First hole band in a continuum model of twisted bilayer WSe₂ at 3.7°, with a 10 meV bias

Take a moiré period of 5.1 nm and a mass of 0.43 mₑ, rounded so that a wave p = (h, j), in reciprocal vectors 60° apart, costs 179|p|² = 179(h² + hj + j²) meV. Summing over g = (1, 0), (−1, 1), (0, −1), and with illustrative couplings, one valley's holes see −10 Σ cos(g·r + 75°) + 5 in layer 1 and −10 Σ cos(g·r − 75°) − 5 in layer 2. Tunnelling out of layer 2 multiplies by −13 Σ exp(iq·r), over q = (−1/3, −1/3), (2/3, −1/3), (−1/3, 2/3). Bloch vector k has p = k + G + K in layer 1 and k + G − K in layer 2, with K = (1/3, 1/3). G is any reciprocal vector. With bands E₁(k) ≤ E₂(k) ≤ …, bound the first one's width W and the gap Δ = min E₂ − max E₁, and test whether the band is topological.

Bounds not marked as approximate are rounded outwards (lower ones down, upper ones up), scaled squared distances up and margins down. Percentages and bounds on W and Δ come from the printed numbers.

The potential is at least −26.3 and the tunnelling at most 39 in norm, so H ≥ 179|p|² − 65.3. Using that on the waves beyond a cutoff, in the Schur complement, gives a lower matrix to set against Ritz's. At Γ and ±K, combine each wave with its turns by 120°, which takes (1, 0) to (−1, 1), and by 240°, weighted by 1, ωᵐ and ω²ᵐ, with ω = exp(2πi/3). H conserves this rotation index m, and the waves with |p|² ≤ 1/3 give these small matrices:

k | m | layer: diagonal entry | size of coupling | lowest level ≤ | with more waves
Γ | 0 | 1: 179/3 + 5 − 10 cos 75° ≈ 62.08; 2: 179/3 − 5 − 10 cos 75° ≈ 52.08 | 26 | 30.7 | [29.3, 29.4]
Γ | 1 | 1: 179/3 + 5 − 10 cos 195° ≈ 74.326; 2: 179/3 − 5 − 10 cos 195° ≈ 64.326 | 13 | 55.4 | [52.5, 52.6]
Γ | 2 | 1: 179/3 + 5 − 10 cos 315° ≈ 57.60; 2: 179/3 − 5 − 10 cos 315° ≈ 47.60 | 13 | 38.7 | [38.2, 38.3]
K | 0 | 1: 179/3 + 5 − 10 cos 75° ≈ 62.08; 2: −5 | 13√3 | −11.8 | [−12.9, −12.8]
K | 1 | 1: 179/3 + 5 − 10 cos 315° ≈ 57.60 | – | 57.6 | [54.5, 54.6]
K | 2 | 1: 179/3 + 5 − 10 cos 195° ≈ 74.33 | – | 74.4 | [70.0, 70.1]
−K | 0 | 1: 5; 2: 179/3 − 5 − 10 cos 75° ≈ 52.08 | 13√3 | −4.0 | [−5.2, −5.1]
−K | 1 | 2: 179/3 − 5 − 10 cos 315° ≈ 47.60 | – | 47.6 | [44.8, 44.9]
−K | 2 | 2: 179/3 − 5 − 10 cos 195° ≈ 64.33 | – | 64.4 | [60.6, 60.7]

In the whole zone |k| ≤ 1/√3, and one lower matrix serves for all levels below 56 if the omitted waves lie higher:

waves | omitted waves at least | upper − lower for E₁ and E₂ at the corners
24 | 179(√(13/3) − 1/√3)² − 65.3 ≈ 340 | up to about 0.071
42 | 179(√(19/3) − 1/√3)² − 65.3 ≈ 608 | up to about 0.00026

The rotations and a mirror with complex conjugation leave 1/6 of the zone, a triangle with corners Γ = (0, 0), K′ = (2/3, −1/3) and K = (1/3, 1/3) (K′ is equivalent to −K). Cut it into cells, and let μ ≤ E₁ be the lower matrix's least eigenvalue. For any point c, μ − 179|k − c|² is concave in k, so its least value at the corners bounds the whole cell. With rounded entries, four triangles give E₁ ≥ −17.1:

corners | μ there | c | 179 × squared distance to c | least difference
Γ, (1/3, −1/6), (1/6, 1/6) | 29.3, 5.5, −0.1 | (0.22, 0.06) | 11.7, 6.9, 1.6 | −1.7
(1/6, 1/6), (1/3, −1/6), K | −0.1, 5.5, −12.9 | (0.33, 0.19) | 5.6, 22.6, 3.8 | −17.1
(1/3, −1/6), (1/2, 0), K | 5.5, −3.6, −12.9 | (0.33, 0.19) | 22.6, 5.9, 3.8 | −17.1
(1/3, −1/6), K′, (1/2, 0) | 5.5, −5.2, −3.6 | (0.59, −0.18) | 11.3, 3.2, 4.4 | −8.4

From above, freeze each cell's lowest state at its centre. Its energy is convex in k, so the corners prove E₁ ≤ 35.2:

corners | frozen state's energy there
Γ, (1/6, −1/12), (1/6, 1/6) | 35.2, 23.6, 4.3
(1/6, −1/12), (1/3, −1/6), (1/6, 1/6) | 20.8, 12.0, 9.7
(1/6, 1/6), (1/3, −1/6), K | 0.6, 24.2, −9.8
(1/3, −1/6), K′, K | 11.0, 10.8, 14.3

E₂ is bounded from below like E₁, after adding to the lower matrix a large multiple of the projector on the centre's lowest state, which has rank one. Conversely, E₁ ≤ −12.885 at K, E₁ ≥ 29.321 at Γ and E₂ ≤ 23.203 at about (0.519, −0.038), found by the bisection below, so Δ ≤ −6.118 and W ≥ 42.206. The slack is the distance to that, as a share of it. Now bisect the worst cell repeatedly, each half keeping its parent's bound if that is better. Here the corner values and distances aren't rounded.

triangles, at most | min E₁ ≥ | max E₁ ≤ | min E₂ ≥ | W ≤ | slack | time
4 | −16.8 | 35.2 | 19.2 | 52.0 | 23% | 0.1 s
16 | −12.891 | 29.328 | 22.641 | 42.219 | 0.031% | 0.4 s
64 | −12.891 | 29.328 | 23.202 | 42.219 | 0.031% | 0.97 s

So 42.206 ≤ W ≤ 42.219 and −6.126 ≤ Δ ≤ −6.118 meV. The bands overlap in energy, so these bounds don't show that band 1 is separate, or decide its Chern number.

As the tunnelling varies from its 13 meV, these are the lowest state's m and the least margin by which it lies below the next:

tunnelling | Γ | K | −K
2 | 2, by 3.6 | 0, by 63 | 0, by 43
5 | 2, by 0.23 | 0, by 63 | 0, by 44
12 | 0, by 7.8 | 0, by 66 | 0, by 49
30 | 0, by 27 | 0, by 80 | 0, by 67

So bands 1 and 2 touch at Γ between 5 and 12.